Replacing the long-range repulsion in heptafulvene by a short-range lower bound

The molecule is C₈H₈, with the SMILES C=C1C=CC=CC=C1. Its eight carbons, numbered in that order, have one π orbital each, and the eight bonds are 1–2–…–8 and 2–8. The Hamiltonian is H = −Σ tᵢⱼhᵢⱼ + U Σ nᵢ↑nᵢ↓ + Σ Vᵢⱼ(nᵢ − 1)(nⱼ − 1), where hᵢⱼ = Σσ (c†ᵢσ cⱼσ + h.c.) hops along a bond. The hopping tᵢⱼ is 2.2 eV on 2–3, 2–8, 4–5 and 6–7, and 2.6 eV on the other bonds, with U = 11.26 eV. The geometry is idealized as flat, with bonds of 1.4 Å, regular rings and radial bonds from the rings. The last sum has each pair of atoms once. At r Å apart, Vᵢⱼ is Ohno's form U/√(1 + (Ur/14.4)²) rounded to 0.01 eV, which at the shortest distances gives 7.59 eV at 1.40 Å, 5.35 eV at 2.37 Å and 5.09 eV at 2.523 Å.

E₀ is the lowest energy of this finite Pariser–Parr–Pople model with eight π electrons. How much of the repulsion can a short-range model keep, while staying below it as an operator?

Bounds are rounded outwards (lower ones down, upper ones up), and the uniform repulsion W is rounded down. Errors come from the printed numbers.

Up to one-body terms the repulsion is ½Σᵢⱼ Vᵢⱼnᵢnⱼ, with Vᵢᵢ = U. Its rows for inequivalent atoms are:
atom 1: 11.26, 7.59, 5.35, 3.66, 3.06, 3.06, 3.66, 5.35
atom 2: 7.59, 11.26, 7.59, 5.09, 4.24, 4.24, 5.09, 7.59
atom 3: 5.35, 7.59, 11.26, 7.59, 5.09, 4.24, 4.24, 5.09
atom 4: 3.66, 5.09, 7.59, 11.26, 7.59, 5.09, 4.24, 4.24
atom 5: 3.06, 4.24, 5.09, 7.59, 11.26, 7.59, 5.09, 4.24

Put xᵢ = nᵢ − ρᵢ, with ρ = (1.05, 1.01, 0.97, 1.01, 0.99, 0.99, 1.01, 0.97) rounded from the symmetry-averaged density of H's numerical ground state, so that Σxᵢ = 0; all eigenvalues below are on such neutral vectors. If V − W is positive semidefinite on them, dropping ½x·(V − W)x can only lower the energy. This is Onsager's argument, and it leaves the repulsion W and a one-body potential. The simpler model's ground state, tried in the full H, also gives an upper bound. A uniform on-site W can be as large as V's least eigenvalue, 1.948 eV, whose charge pattern is (0.15, −0.63, 0.44, −0.29, 0.09, 0.09, −0.29, 0.44). With W = 1.94 eV, the dropped term's mean in H's numerical ground state is spread over V's eigenvectors as follows.

eigenvalue v | ⟨x²⟩ along it | ½(v − 1.94)⟨x²⟩
1.948 | 0.6411 | 0.003
2.043 | 0.7625 | 0.039
3.438 | 0.4834 | 0.362
3.997 | 0.5302 | 0.545
5.871 | 0.2590 | 0.509
10.819 | 0.1276 | 0.566
13.160 | 0.1319 | 0.740

A small semidefinite program then chooses, for each of three ranges, a W that is positive semidefinite on neutral vectors and makes that mean nearly least, and V − W ⪰ 0 is checked exactly after rounding. The table has one entry of each symmetry class where some W isn't 0.

atom or pair | V | W on-site | W up to one bond | W up to two bonds
1 | 11.26 | 6.33 | 6.10 | 7.61
2 | 11.26 | 0.62 | 2.30 | 5.97
3 | 11.26 | 3.02 | 4.58 | 7.00
4 | 11.26 | 1.53 | 6.36 | 7.01
5 | 11.26 | 2.10 | 4.05 | 6.65
1–2 | 7.59 | 0 | 0.58 | 3.17
2–3 | 7.59 | 0 | 0.54 | 2.99
3–4 | 7.59 | 0 | 2.34 | 3.35
4–5 | 7.59 | 0 | 1.95 | 3.42
5–6 | 7.59 | 0 | 0.84 | 2.99
1–3 | 5.35 | 0 | 0 | 1.76
2–4 | 5.09 | 0 | 0 | 0.44
3–5 | 5.09 | 0 | 0 | 0.85
3–8 | 5.09 | 0 | 0 | 0.84
4–6 | 5.09 | 0 | 0 | 0.92

Each interacting model's energy is certified by Cholesky factorization in every spin sector, in about 2.6 s. The best determinant found gives −16.296 eV, which is 1.296 eV above the last row's upper bound. Errors are measured from that bound, as shares of this correlation energy.

W | largest eigenvalue of V − W | dropped term's mean in H's state | Σ⟨nᵢ↑nᵢ↓⟩ in the simpler model | E₀ ≥ | E₀ ≤ | lower bound's error
none (Hartree) | 13.16 | 5.612 | 2.00 | −24.468 | −16.138 | 531%
uniform on-site | 11.22 | 2.764 | 1.74 | −20.847 | −16.947 | 251%
on-site | 10.58 | 2.019 | 1.65 | −19.991 | −17.084 | 185%
up to one bond | 7.72 | 0.762 | 1.55 | −18.431 | −17.499 | 65%
up to two bonds | 1.80 | 0.115 | 1.48 | −17.712 | −17.588 | 9.3%
all of V | 0.00 | 0.000 | 1.47 | −17.593 | −17.592 | –

Cutting V off in the fluctuations x, while keeping the one-body potential, isn't safe. Taking U alone or U and the bonds' Vᵢⱼ as W leaves least eigenvalues of −9.31 and −9.92 eV in V − W, and gives energies of about −10.127 and −19.529 eV, the first of which is above E₀.